Effective mass along ∇x from the ground state's density, in a face-centred cubic lattice with space group Fm3̄m

In the infinite continuum, H = −∇² + (∇²√ρ)/√ρ has ground state √ρ, where

ρ = 1 + 0.1 C₁ − 0.3 C₂
C₁ = cos 3x cos y cos z + cyclic
C₂ = cos 2x cos 2y cos 2z

For small k along ∇x the lowest band is φ|k|². Bound φ = m/m*, which is also a mean-field condensate's superfluid fraction at this density. “+ cyclic” adds the two images, under x → y → z → x, of all the terms before it in its sum.

Bounds are rounded outwards (lower ones down, upper ones up). Percentages come from the printed numbers.

For periodic u, the state √ρ exp(iκ(x + u)) has energy κ²J, where J = ⟨ρ|∇(x + u)|²⟩ is a mean over the cell. The best u is exact to order κ², so φ = min J. Subdivision and a term-by-term estimate prove 0.4 ≤ ρ ≤ 1.31, so φ ≥ 0.4. By Cauchy–Schwarz, any conserved current also gives a lower bound. A uniform one gives φ ≥ 1/⟨1/ρ⟩ ≥ 0.98, and straight streamlines (Leggett) the mean of each line's harmonic mean, φ ≥ 0.98. At fixed x, ρ averages to 1, so no u(x) improves on φ ≤ 1.

Any u has a residual r = ∇·ρ∇(x + u), and correcting it would lower J by exactly ⟨r (−∇·ρ∇)⁻¹ r⟩. Replacing ρ there by its extremes puts the minimum between J − R/0.4 and J − R/1.31, where R = ⟨r (−∇²)⁻¹ r⟩. These 29 waves are needed, with −∇²f = tf:

wave | t | mean square
f₁ = sin 3x cos y cos z | 11 | 1/8
f₂ = sin x cos 3y cos z + sin x cos y cos 3z | 11 | 1/4
f₃ = sin 2x cos 2y cos 2z | 12 | 1/8
f₄ = sin x cos y cos z | 3 | 1/8
f₅ = sin 2x | 4 | 1/2
f₆ = sin 2x cos 2y + sin 2x cos 2z | 8 | 1/2
f₇ = sin 4x | 16 | 1/2
f₈ = sin 3x cos 3y cos z + sin 3x cos y cos 3z | 19 | 1/4
f₉ = sin x cos 3y cos 3z | 19 | 1/8
f₁₀ = sin 4x cos 2y + sin 4x cos 2z | 20 | 1/2
f₁₁ = sin 2x cos 4y + sin 2x cos 4z | 20 | 1/2
f₁₂ = sin 4x cos 2y cos 2z | 24 | 1/8
f₁₃ = sin 2x cos 4y cos 2z + sin 2x cos 2y cos 4z | 24 | 1/4
f₁₄ = sin 5x cos y cos z | 27 | 1/8
f₁₅ = sin x cos 5y cos z + sin x cos y cos 5z | 27 | 1/4
f₁₆ = sin 4x cos 4y + sin 4x cos 4z | 32 | 1/2
f₁₇ = sin 5x cos 3y cos z + sin 5x cos y cos 3z | 35 | 1/4
f₁₈ = sin 3x cos 5y cos z + sin 3x cos y cos 5z | 35 | 1/4
f₁₉ = sin x cos 5y cos 3z + sin x cos 3y cos 5z | 35 | 1/4
f₂₀ = sin 6x | 36 | 1/2
f₂₁ = sin 4x cos 4y cos 2z + sin 4x cos 2y cos 4z | 36 | 1/4
f₂₂ = sin 2x cos 4y cos 4z | 36 | 1/8
f₂₃ = sin 6x cos 2y + sin 6x cos 2z | 40 | 1/2
f₂₄ = sin 2x cos 6y + sin 2x cos 6z | 40 | 1/2
f₂₅ = sin 5x cos 3y cos 3z | 43 | 1/8
f₂₆ = sin 3x cos 5y cos 3z + sin 3x cos 3y cos 5z | 43 | 1/4
f₂₇ = sin 6x cos 2y cos 2z | 44 | 1/8
f₂₈ = sin 2x cos 6y cos 2z + sin 2x cos 2y cos 6z | 44 | 1/4
f₂₉ = sin 4x cos 4y cos 4z | 48 | 1/8

∇x·∇C₁ = −3 f₁ − f₂ and ∇x·∇C₂ = −2 f₃. So u = 0 has r = −0.3 f₁ − 0.1 f₂ + 0.6 f₃ and R = 0.3²×(1/8)/11 + 0.1²×(1/4)/11 + 0.6²×(1/8)/12 ≈ 0.005000, giving 0.9875 ≤ φ ≤ 0.9962. Next vary u in f₁, f₂ and f₃.

−∇·(C₁∇f₁) = (3/2) f₃ + (1/2) f₆ + (5/4) f₁₀ + (5/4) f₁₁ + 3 f₁₂ + (3/2) f₁₃ + 2 f₁₆ + (9/4) f₂₀ + (9/4) f₂₁ + (5/2) f₂₃ + (11/4) f₂₇
−∇·(C₂∇f₁) = (5/8) f₂ + (1/8) f₄ + (9/8) f₉ + (13/8) f₁₄ + (17/8) f₁₇ + (21/8) f₂₅
−∇·(C₁∇f₂) = (1/2) f₅ + (5/4) f₁₀ − (5/4) f₁₁ + 3 f₁₂ + (3/2) f₁₃ + 2 f₁₆ + (9/4) f₂₁ + (9/2) f₂₂ + (5/2) f₂₄ + (11/4) f₂₈
−∇·(C₂∇f₂) = (5/4) f₁ − (5/8) f₂ − (1/4) f₄ + (9/8) f₈ − (13/8) f₁₅ + (17/8) f₁₈ − (17/8) f₁₉ + (21/8) f₂₆
−∇·(C₁∇f₃) = (3/2) f₁ + (1/4) f₄ + (5/4) f₈ − (5/4) f₉ + (7/4) f₁₄ + (7/4) f₁₅ + (9/4) f₁₇ + (9/4) f₁₈ + (9/4) f₁₉ + (11/4) f₂₅ + (11/4) f₂₆
−∇·(C₂∇f₃) = f₇ + 2 f₁₆ + 3 f₂₉

With coefficients c₁, c₂ and c₃, J = 1 + 0.075 c₁ + 0.05 c₂ − 0.15 c₃ + 1.375 c₁² − 0.09375 c₁c₂ + 0.0375 c₁c₃ + 2.796875 c₂² + 1.5 c₃². Near its minimum, u = −0.028 f₁ − 0.009 f₂ + 0.05 f₃ has J ≈ 0.9949284 and
r = −0.002875 f₁ − 0.0045625 f₂ + 0.0042 f₃ − 0.001625 f₄ + 0.00045 f₅ + 0.0014 f₆ + 0.015 f₇ − 0.0092875 f₈ − 0.0032 f₉ + 0.004625 f₁₀ + 0.002375 f₁₁ + 0.0111 f₁₂ + 0.00555 f₁₃ − 0.0224 f₁₄ − 0.0043625 f₁₅ + 0.0374 f₁₆ − 0.0291 f₁₇ − 0.0169875 f₁₈ − 0.0055125 f₁₉ + 0.0063 f₂₀ + 0.008325 f₂₁ + 0.00405 f₂₂ + 0.007 f₂₃ + 0.00225 f₂₄ − 0.0358 f₂₅ − 0.0208375 f₂₆ + 0.0077 f₂₇ + 0.002475 f₂₈ + 0.045 f₂₉.
Then R ≈ 5.71×10⁻⁵ (its largest parts being 38% from f₁₆, 12% from f₇ and 11% from f₁₇), so 0.994785 ≤ φ ≤ 0.994885. The best u has the symmetry of ∇x·∇ρ, and all such waves up to a cutoff give:

symmetrized waves in u | J ≤ | φ ≥ | φ ≤ | width/(1 − φ) | time
6 with t ≤ 12 | 0.994928 | 0.994783 | 0.994884 | 2.0% | 0.8 ms
16 with t ≤ 27 | 0.994914 | 0.994795 | 0.994878 | 1.6% | 0.8 ms
36 with t ≤ 52 | 0.9948619 | 0.9948587 | 0.9948609 | 0.043% | 1 ms
83 with t ≤ 99 | 0.99486030 | 0.99486013 | 0.99486025 | 0.0023% | 11 ms

So 1.00516630 ≤ m*/m ≤ 1.00516643. Second order in ρ − 1 gives 1 − 0.005000, which is provably too high, by about 2.7% of 1 − φ.

Changing the modulation gives:

ρ | second order | certified φ
1 + 0.05 C₁ − 0.15 C₂ | 0.99875 | [0.99873, 0.99874]
1 − 0.05 C₁ + 0.15 C₂ | 0.99875 | [0.99875, 0.99876]
1 − 0.3 C₂ | 0.99625 | [0.99622, 0.99623]
1 + 0.1 C₁ | 0.99875 | [0.99874, 0.99875]